Five particles on a line with contact forces, of masses 2, 2, 1, 1 and 2

In the 1D continuum (ħ = 1), five particles with masses 2, 2, 1, 1 and 2 have
H = p₁²/4 + p₂²/4 + p₃²/2 + p₄²/2 + p₅²/4 − 3δ(x₁₂) − δ(x₁₃) − δ(x₁₄) + δ(x₁₅) − δ(x₂₃) − δ(x₂₄) + δ(x₂₅) − δ(x₃₄) − 2δ(x₃₅) − 2δ(x₄₅).
E is the bottom of the spectrum at zero total momentum, with no exchange symmetry imposed. Here xᵢⱼ = xᵢ − xⱼ.

Final and intermediate bounds are rounded outwards (lower ones down, upper ones up). Percentage gaps come from the printed bounds.

1. Pairs. If the momentum k is conjugate to a separation x, the lowest level of ak² − gδ(x) is −g²/(4a). A sum of such terms is at least the sum of their minima, and repulsions can be dropped. If each particle splits its kinetic energy equally among its attractive pairs, they get a = 1/6, 5/24, 5/24, 5/24, 5/24, 1/4, 1/4, 1/4, and E ≥ −(9/(1/6) + 4/(5/24) + 1/(1/4) + 2·4/(1/4))/4 = −27.3.

2. Local energy. The kinks of ψ = exp(−(1/6)(18|x₁₂| + 4|x₁₃| + 4|x₁₄| − 6|x₁₅| + 4|x₂₃| + 4|x₂₄| − 6|x₂₅| + 3|x₃₄| + 8|x₃₅| + 8|x₄₅|)) cancel every δ. With the particles in a given order, ψ decays along each gap at a rate that sums the coefficients across it. Let Q = Σ (change of rate at a particle)²/(its mass). With rates in units of 1/6, Hψ/ψ = −(1/72)Q. Up to symmetry, with relative multiplicities marked ×, the orders are
12345 (×2): rates 20, 4, 7, 4; Q = 20²/2 + 16²/2 + 3² + 3² + 4²/2 = 354
12354 (×2): rates 20, 4, 7, 19; Q = 20²/2 + 16²/2 + 3² + 12²/2 + 19² = 770
12534 (×2): rates 20, 4, 32, 19; Q = 20²/2 + 16²/2 + 28²/2 + 13² + 19² = 1250
13245 (×2): rates 20, 31, 7, 4; Q = 20²/2 + 11² + 24²/2 + 3² + 4²/2 = 626
13254 (×2): rates 20, 31, 7, 19; Q = 20²/2 + 11² + 24²/2 + 12²/2 + 19² = 1042
13425 (×2): rates 20, 31, 36, 4; Q = 20²/2 + 11² + 5² + 32²/2 + 4²/2 = 866
13452 (×2): rates 20, 31, 36, 20; Q = 20²/2 + 11² + 5² + 16²/2 + 20²/2 = 674
13524 (×2): rates 20, 31, 31, 19; Q = 20²/2 + 11² + 12²/2 + 19² = 754
13542: rates 20, 31, 31, 20; Q = 20²/2 + 11² + 11² + 20²/2 = 642
15234 (×2): rates 20, 36, 32, 19; Q = 20²/2 + 16²/2 + 4²/2 + 13² + 19² = 866
15324 (×2): rates 20, 36, 31, 19; Q = 20²/2 + 16²/2 + 5² + 12²/2 + 19² = 786
31245 (×2): rates 19, 31, 7, 4; Q = 19² + 12²/2 + 24²/2 + 3² + 4²/2 = 738
31254 (×2): rates 19, 31, 7, 19; Q = 19² + 12²/2 + 24²/2 + 12²/2 + 19² = 1154
31425 (×2): rates 19, 31, 36, 4; Q = 19² + 12²/2 + 5² + 32²/2 + 4²/2 = 978
31524: rates 19, 31, 31, 19; Q = 19² + 12²/2 + 12²/2 + 19² = 866
34125 (×2): rates 19, 32, 36, 4; Q = 19² + 13² + 4²/2 + 32²/2 + 4²/2 = 1058
By Barta's inequality the worst order, 12534, gives E ≥ −(1/72)·1250 = −625/36 ≥ −17.362.

3. The same ψ as a trial state. An order's weight is its relative multiplicity (1 unless marked) over the product of its rates:
Σ weights = 2/2240 + 2/10640 + 2/48640 + 2/17360 + 2/82460 + 2/89280 + 2/446400 + 2/365180 + 1/384400 + 2/437760 + 2/424080 + 2/16492 + 2/78337 + 2/84816 + 1/346921 + 2/87552 ≤ 0.0015018,
Σ weights·Q = 708/2240 + 1540/10640 + 2500/48640 + 1252/17360 + 2084/82460 + 1732/89280 + 1348/446400 + 1508/365180 + 642/384400 + 1732/437760 + 1572/424080 + 1476/16492 + 2308/78337 + 1956/84816 + 866/346921 + 2116/87552 ≥ 0.81416,
so E ≤ −(1/72)·0.81416/0.0015018 ≤ −7.529.

Result: −17.362 ≤ E ≤ −7.529. Relative to the trial state's total binding, 7.529, the gaps are 263% (equal shares) and 131% (local energy). Orders equivalent to 12534 hold 2.7% of ψ², and those equivalent to 12345, with the largest weight, hold 59.5%.

The same argument bounds each pair of fragments. Their largest Q (0 for one without attraction) add up to one of these values, each shown for one split:
2345 and 1: 2²/2 + 22²/2 + 9² + 15² = 550
1245 and 3: 16²/2 + 20²/2 + 20²/2 + 16² = 784
1234 and 5: 26²/2 + 3² + 3² + 26²/2 = 694
345 and 12: 11² + 5² + 16²/2 + 18²/2 + 18²/2 = 598
245 and 13: 2²/2 + 14²/2 + 12² + 4²/2 + 4² = 268
234 and 15: 7² + 7² = 98
125 and 34: 12²/2 + 24²/2 + 12²/2 + 3² + 3² = 450
124 and 35: 22²/2 + 22²/2 + 8² + 8²/2 = 580
So the break-up threshold is at least −(1/72)·784 ≥ −10.889, which is too low for −7.529 to prove binding.

Second case. Five particles with masses 2, 2, 1, 1 and 2 have
H = p₁²/4 + p₂²/4 + p₃²/2 + p₄²/2 + p₅²/4 − δ(x₁₂) − 2δ(x₁₅) − 2δ(x₂₅) − 2δ(x₃₄) − δ(x₃₅) − δ(x₄₅).

1. Pairs. If each particle splits its kinetic energy equally among its attractive pairs, they get a = 1/4, 3/16, 3/16, 1/2, 5/16, 5/16, and E ≥ −(1/(1/4) + 2·4/(3/16) + 4/(1/2) + 2/(5/16))/4 = −229/15 ≥ −15.267.

2. Local energy. The kinks of ψ = exp(−(1/3)(3|x₁₂| + 6|x₁₅| + 6|x₂₅| + 3|x₃₄| + 2|x₃₅| + 2|x₄₅|)) cancel every δ. With rates in units of 1/3, Hψ/ψ = −(1/18)Q. Up to symmetry, with relative multiplicities marked ×, the orders are
12345 (×2): rates 9, 12, 17, 16; Q = 9²/2 + 3²/2 + 5² + 1² + 16²/2 = 199
12354 (×2): rates 9, 12, 17, 5; Q = 9²/2 + 3²/2 + 5² + 12²/2 + 5² = 167
12534 (×2): rates 9, 12, 4, 5; Q = 9²/2 + 3²/2 + 8²/2 + 1² + 5² = 103
13245 (×2): rates 9, 14, 17, 16; Q = 9²/2 + 5² + 3²/2 + 1² + 16²/2 = 199
13254 (×2): rates 9, 14, 17, 5; Q = 9²/2 + 5² + 3²/2 + 12²/2 + 5² = 167
13425 (×2): rates 9, 14, 13, 16; Q = 9²/2 + 5² + 1² + 3²/2 + 16²/2 = 199
13452 (×2): rates 9, 14, 13, 9; Q = 9²/2 + 5² + 1² + 4²/2 + 9²/2 = 115
13524 (×2): rates 9, 14, 14, 5; Q = 9²/2 + 5² + 9²/2 + 5² = 131
13542: rates 9, 14, 14, 9; Q = 9²/2 + 5² + 5² + 9²/2 = 131
15234 (×2): rates 9, 13, 4, 5; Q = 9²/2 + 4²/2 + 9²/2 + 1² + 5² = 115
15324 (×2): rates 9, 13, 14, 5; Q = 9²/2 + 4²/2 + 1² + 9²/2 + 5² = 115
31245 (×2): rates 5, 14, 17, 16; Q = 5² + 9²/2 + 3²/2 + 1² + 16²/2 = 199
31254 (×2): rates 5, 14, 17, 5; Q = 5² + 9²/2 + 3²/2 + 12²/2 + 5² = 167
31425 (×2): rates 5, 14, 13, 16; Q = 5² + 9²/2 + 1² + 3²/2 + 16²/2 = 199
31524: rates 5, 14, 14, 5; Q = 5² + 9²/2 + 9²/2 + 5² = 131
34125 (×2): rates 5, 4, 13, 16; Q = 5² + 1² + 9²/2 + 3²/2 + 16²/2 = 199
By Barta's inequality a worst order, 12345, gives E ≥ −(1/18)·199 = −199/18 ≥ −11.056.

3. The same ψ as a trial state.
Σ weights = 2/29376 + 2/9180 + 2/2160 + 2/34272 + 2/10710 + 2/26208 + 2/14742 + 2/8820 + 1/15876 + 2/2340 + 2/8190 + 2/19040 + 2/5950 + 2/14560 + 1/4900 + 2/4160 = 7/1620 ≤ 0.0043210,
Σ weights·Q = 398/29376 + 334/9180 + 206/2160 + 398/34272 + 334/10710 + 398/26208 + 230/14742 + 262/8820 + 131/15876 + 230/2340 + 230/8190 + 398/19040 + 334/5950 + 398/14560 + 131/4900 + 398/4160 = 0.61,
so E ≤ −(1/18)·0.61/0.0043210 ≤ −7.842.

Result: −11.056 ≤ E ≤ −7.842. Relative to the trial state's total binding, 7.842, the gaps are 94.7% (equal shares) and 41.0% (local energy). Orders equivalent to 12345 hold 1.6% of ψ², and those equivalent to 12534, with the largest weight, hold 21.4%.

The same argument bounds each pair of fragments. Their largest Q add up to one of these values, each shown for one split:
2345 and 1: 6²/2 + 5² + 1² + 10²/2 = 94
1245 and 3: 9²/2 + 3²/2 + 2² + 14²/2 = 147
1234 and 5: 3²/2 + 3²/2 + 3² + 3² = 27
345 and 12: 5² + 5² + 3²/2 + 3²/2 = 59
245 and 13: 6²/2 + 2² + 8²/2 = 54
125 and 34: 9²/2 + 3²/2 + 12²/2 + 3² + 3² = 135
124 and 35: 3²/2 + 3²/2 + 2² + 2²/2 = 15
So the break-up threshold is at least −(1/18)·147 ≥ −8.167, which is too low for −7.842 to prove binding.

Third case. Five particles with masses 1, 1, 2, 2 and 2 have
H = p₁²/2 + p₂²/2 + p₃²/4 + p₄²/4 + p₅²/4 + δ(x₁₂) + δ(x₁₃) + δ(x₁₄) − 3δ(x₁₅) + δ(x₂₃) + δ(x₂₄) − 3δ(x₂₅) − 4δ(x₃₄) − 2δ(x₃₅) − 2δ(x₄₅).

1. Pairs. If each particle splits its kinetic energy equally among its attractive pairs, they get a = 9/16, 9/16, 1/4, 3/16, 3/16, and E ≥ −(2·9/(9/16) + 16/(1/4) + 2·4/(3/16))/4 = −104/3 ≥ −34.67.

2. Local energy. The kinks of ψ = exp(−(1/6)(−3|x₁₂| − 4|x₁₃| − 4|x₁₄| + 12|x₁₅| − 4|x₂₃| − 4|x₂₄| + 12|x₂₅| + 24|x₃₄| + 12|x₃₅| + 12|x₄₅|)) cancel every δ. With rates in units of 1/6, Hψ/ψ = −(1/72)Q. Up to symmetry, with relative multiplicities marked ×, the orders are
12345 (×2): rates 1, 8, 52, 48; Q = 1² + 7² + 44²/2 + 4²/2 + 48²/2 = 2178
12354 (×2): rates 1, 8, 52, 28; Q = 1² + 7² + 44²/2 + 24²/2 + 28²/2 = 1698
12534 (×2): rates 1, 8, 8, 28; Q = 1² + 7² + 20²/2 + 28²/2 = 642
13245 (×2): rates 1, 37, 52, 48; Q = 1² + 36²/2 + 15² + 4²/2 + 48²/2 = 2034
13254 (×2): rates 1, 37, 52, 28; Q = 1² + 36²/2 + 15² + 24²/2 + 28²/2 = 1554
13425 (×2): rates 1, 37, 25, 48; Q = 1² + 36²/2 + 12²/2 + 23² + 48²/2 = 2402
13452 (×2): rates 1, 37, 25, 1; Q = 1² + 36²/2 + 12²/2 + 24²/2 + 1² = 1010
13524 (×2): rates 1, 37, 37, 28; Q = 1² + 36²/2 + 9² + 28²/2 = 1122
13542: rates 1, 37, 37, 1; Q = 1² + 36²/2 + 36²/2 + 1² = 1298
15234 (×2): rates 1, 25, 8, 28; Q = 1² + 24²/2 + 17² + 20²/2 + 28²/2 = 1170
15324 (×2): rates 1, 25, 37, 28; Q = 1² + 24²/2 + 12²/2 + 9² + 28²/2 = 834
31245 (×2): rates 28, 37, 52, 48; Q = 28²/2 + 9² + 15² + 4²/2 + 48²/2 = 1858
31254 (×2): rates 28, 37, 52, 28; Q = 28²/2 + 9² + 15² + 24²/2 + 28²/2 = 1378
31425 (×2): rates 28, 37, 25, 48; Q = 28²/2 + 9² + 12²/2 + 23² + 48²/2 = 2226
31524: rates 28, 37, 37, 28; Q = 28²/2 + 9² + 9² + 28²/2 = 946
34125 (×2): rates 28, 8, 25, 48; Q = 28²/2 + 20²/2 + 17² + 23² + 48²/2 = 2562
By Barta's inequality the worst order, 34125, gives E ≥ −(1/72)·2562 = −427/12 ≥ −35.59.

3. The same ψ as a trial state.
Σ weights = 2/19968 + 2/11648 + 2/1792 + 2/92352 + 2/53872 + 2/44400 + 2/925 + 2/38332 + 1/1369 + 2/5600 + 2/25900 + 2/2585856 + 2/1508416 + 2/1243200 + 1/1073296 + 2/268800 ≤ 0.0048831,
Σ weights·Q = 4356/19968 + 3396/11648 + 1284/1792 + 4068/92352 + 3108/53872 + 4804/44400 + 2020/925 + 2244/38332 + 1298/1369 + 2340/5600 + 1668/25900 + 3716/2585856 + 2756/1508416 + 4452/1243200 + 946/1073296 + 5124/268800 ≥ 5.1356,
so E ≤ −(1/72)·5.1356/0.0048831 ≤ −14.60.

Result: −34.67 ≤ E ≤ −14.60. Relative to the trial state's total binding, 14.60, the gaps are 137% (equal shares) and 144% (local energy). Orders equivalent to 34125 hold 0.15% of ψ², and those equivalent to 13452, with the largest weight, hold 44.3%.

The same argument bounds each pair of fragments. Their largest Q (0 for one without attraction) add up to one of these values, each shown for one split:
2345 and 1: 32²/2 + 16²/2 + 20² + 36²/2 = 1688
1245 and 3: 4²/2 + 13² + 19² + 36²/2 = 1186
1234 and 5: 11² + 24²/2 + 24²/2 + 11² = 818
345 and 12: 36²/2 + 36²/2 = 1296
245 and 13: 8²/2 + 16² + 24²/2 = 576
234 and 15: 8² + 28²/2 + 20²/2 + 12² + 12²/2 = 872
125 and 34: 9² + 15² + 24²/2 + 24²/2 + 24²/2 = 1170
124 and 35: 12²/2 + 12²/2 = 144
So the break-up threshold is at least −(1/72)·1688 ≥ −23.45, which is too low for −14.60 to prove binding.